What does it cost to align the spins of Am⁸²⁺?

Am⁸²⁺ (aluminium-like americium) has 13 electrons and a fixed nucleus, with H = Σᵢ(−½∇ᵢ² − 95/rᵢ) + W (continuum, nonrelativistic, atomic units), where W sums 1/rᵢⱼ over 78 pairs. Bound the lowest energy E(S) at total spin S = 1/2, 3/2, 5/2, 7/2, 9/2, 11/2 and 13/2, and compare it with the ground state's, E₀.

Bounds, including those on the percentage cost of full polarization, are rounded outwards (lower ones down, upper ones up). Gaps and percentages come from the printed numbers.

The Hartree–Fock determinant [Ne] 3s² 3p ²P° gives E₀ ≤ −18474. A multiplet of spin S or more has a component with 13/2 + S electrons up and 13/2 − S down, which fill levels separately. Without W, shell n holds n² of each at −4512.5/n²:

S | up, by shell | down, by shell | Σ 1/(2n²) | E(S) ≥
1/2 | 1 + 4 + 2 | 1 + 4 + 1 | 13/6 | −19555
3/2 | 1 + 4 + 3 | 1 + 4 | 13/6 | −19555
5/2 | 1 + 4 + 4 | 1 + 3 | 151/72 | −18928
7/2 | 1 + 4 + 5 | 1 + 2 | 73/36 | −18301
9/2 | 1 + 4 + 6 | 1 + 1 | 47/24 | −17674
11/2 | 1 + 4 + 7 | 1 | 17/9 | −17048
13/2 | 1 + 4 + 8 | 0 | 13/9 | −13037

This already excludes S ≥ 7/2 for the ground state. Smearing the 13 electrons to Gaussians of width s lowers their repulsion, and their difference from a screening charge (charges q shaped like exp(−r²/a²)) has a positive Coulomb energy. Dropping that square gives Onsager's inequality W ≥ Σᵢu(rᵢ) − D, with u(r) = maxₛ[Σq erf(r/√(a² + s²))/r − 1/(√(2π)s)] and D = ΣΣqq′/√(π(a² + a′²)). That leaves independent electrons, whose lowest levels we add up. In −½∇² − 95/r + u with no condition on the spin, (q, a) = (1.8, 0.016), (6.5, 0.047), (4.6, 0.12) gives D ≤ 1114.64 and, per electron, the lower bounds 1s² −4274.06, 2s² −977.72, 2p⁶ −962.28, 3s² −414.22, 3p −408.28, so E₀ ≥ −17513.96 − 1114.64 ≥ −18629.

Refitting the screening for each S, and taking a determinant of that spin, brackets each excitation energy:

S | determinant | E(S) ≤ | E(S) ≥ | E(S) − E₀
1/2 | [Ne] 3s² 3p | −18474 | −18629 | 0 to 155
3/2 | [Ne] 3s 3p² | −18470 | −18623 | 0 to 159
5/2 | 1s² 2s² 2p⁵ 3s 3p³ | −17924 | −18067 | 407 to 705
7/2 | 1s² 2s² 2p⁴ 3s 3p³ 3d | −17366 | −17498 | 976 to 1263
9/2 | 1s² 2s² 2p³ 3s 3p³ 3d² | −16805 | −16924 | 1550 to 1824
11/2 | 1s² 2s 2p³ 3s 3p³ 3d³ | −16229 | −16335 | 2139 to 2400
13/2 | 1s 2s 2p³ 3s 3p³ 3d⁴ | −12337 | −12411 | 6063 to 6292

Here are the certificates for four of these rows. For S = 3/2, (q, a) = (1.8, 0.016), (6.5, 0.047), (4.5, 0.12) and D ≤ 1104.24 (the unrounded sum of self-energies near 80.8, 359, 67.3 and cross terms near 266, 75.5, 256). For S = 5/2, (q, a) = (1.8, 0.016), (5.9, 0.047), (5.2, 0.13) and D ≤ 1031.67 (the unrounded sum of self-energies near 80.8, 295, 83.0 and cross terms near 241, 80.6, 250). For S = 9/2, (q, a) = (1.7, 0.016), (4.6, 0.048), (6.7, 0.13) and D ≤ 909.16 (the unrounded sum of self-energies near 72.1, 176, 138 and cross terms near 174, 98.1, 251). For S = 13/2, (q, a) = (1.3, 0.023), (3.9, 0.056), (7.7, 0.13) and D ≤ 739.07 (the unrounded sum of self-energies near 29.3, 108, 182 and cross terms near 94.5, 85.6, 239). Lower bounds on the filled levels:

subshell | S = 3/2 | S = 5/2 | S = 9/2 | S = 13/2
1s | 1↑ 1↓ −4274.98 | 1↑ 1↓ −4285.40 | 1↑ 1↓ −4307.65 | 1↑ −4351.00
2s | 1↑ 1↓ −978.55 | 1↑ 1↓ −984.00 | 1↑ 1↓ −993.30 | 1↑ −1007.12
2p | 3↑ 3↓ −963.14 | 3↑ 2↓ −969.61 | 3↑ −981.16 | 3↑ −998.58
3s | 1↑ −414.82 | 1↑ −416.29 | 1↑ −418.57 | 1↑ −422.62
3p | 2↑ −408.89 | 3↑ −410.66 | 3↑ −413.46 | 3↑ −418.27
3d | empty | empty | 2↑ −405.18 | 4↑ −410.07

So E(3/2) ≥ −17518.50 − 1104.24 ≥ −18623, E(5/2) ≥ −17035.12 − 1031.67 ≥ −18067, E(9/2) ≥ −16014.69 − 909.16 ≥ −16924 and E(13/2) ≥ −11671.57 − 739.07 ≥ −12411. As −18067 > −18474, every ground state of Am⁸²⁺ has S ≤ 3/2. S = 3/2 is not excluded: its determinant is 4 above the best one, but its gap is 153. Between neighbouring rows the bounds prove E(3/2) < E(5/2), E(5/2) < E(7/2), E(7/2) < E(9/2), E(9/2) < E(11/2) and E(11/2) < E(13/2).

Each gap, split by evaluating the steps in the determinant, against its exchange energy X (uncertified):

S | gap | smearing loss | dropped square | the rest | X | gap/X
1/2 | 155 | 72 | 81 | 2 | 177 | 0.88
3/2 | 153 | 72 | 80 | 1 | 179 | 0.85
5/2 | 143 | 67 | 75 | 1 | 171 | 0.84
7/2 | 132 | 61 | 70 | 1 | 165 | 0.80
9/2 | 119 | 55 | 63 | 1 | 163 | 0.73
11/2 | 106 | 48.7 | 56.7 | 0.6 | 163 | 0.65
13/2 | 74 | 29 | 44 | 1 | 144 | 0.51

From S = 1/2 to 13/2 the antiparallel pairs, which no Fermi hole keeps apart, go from 42 to 0, and the smearing loss from 41% to 20% of X. Full polarization costs between 32.8% and 33.8% of the total binding energy.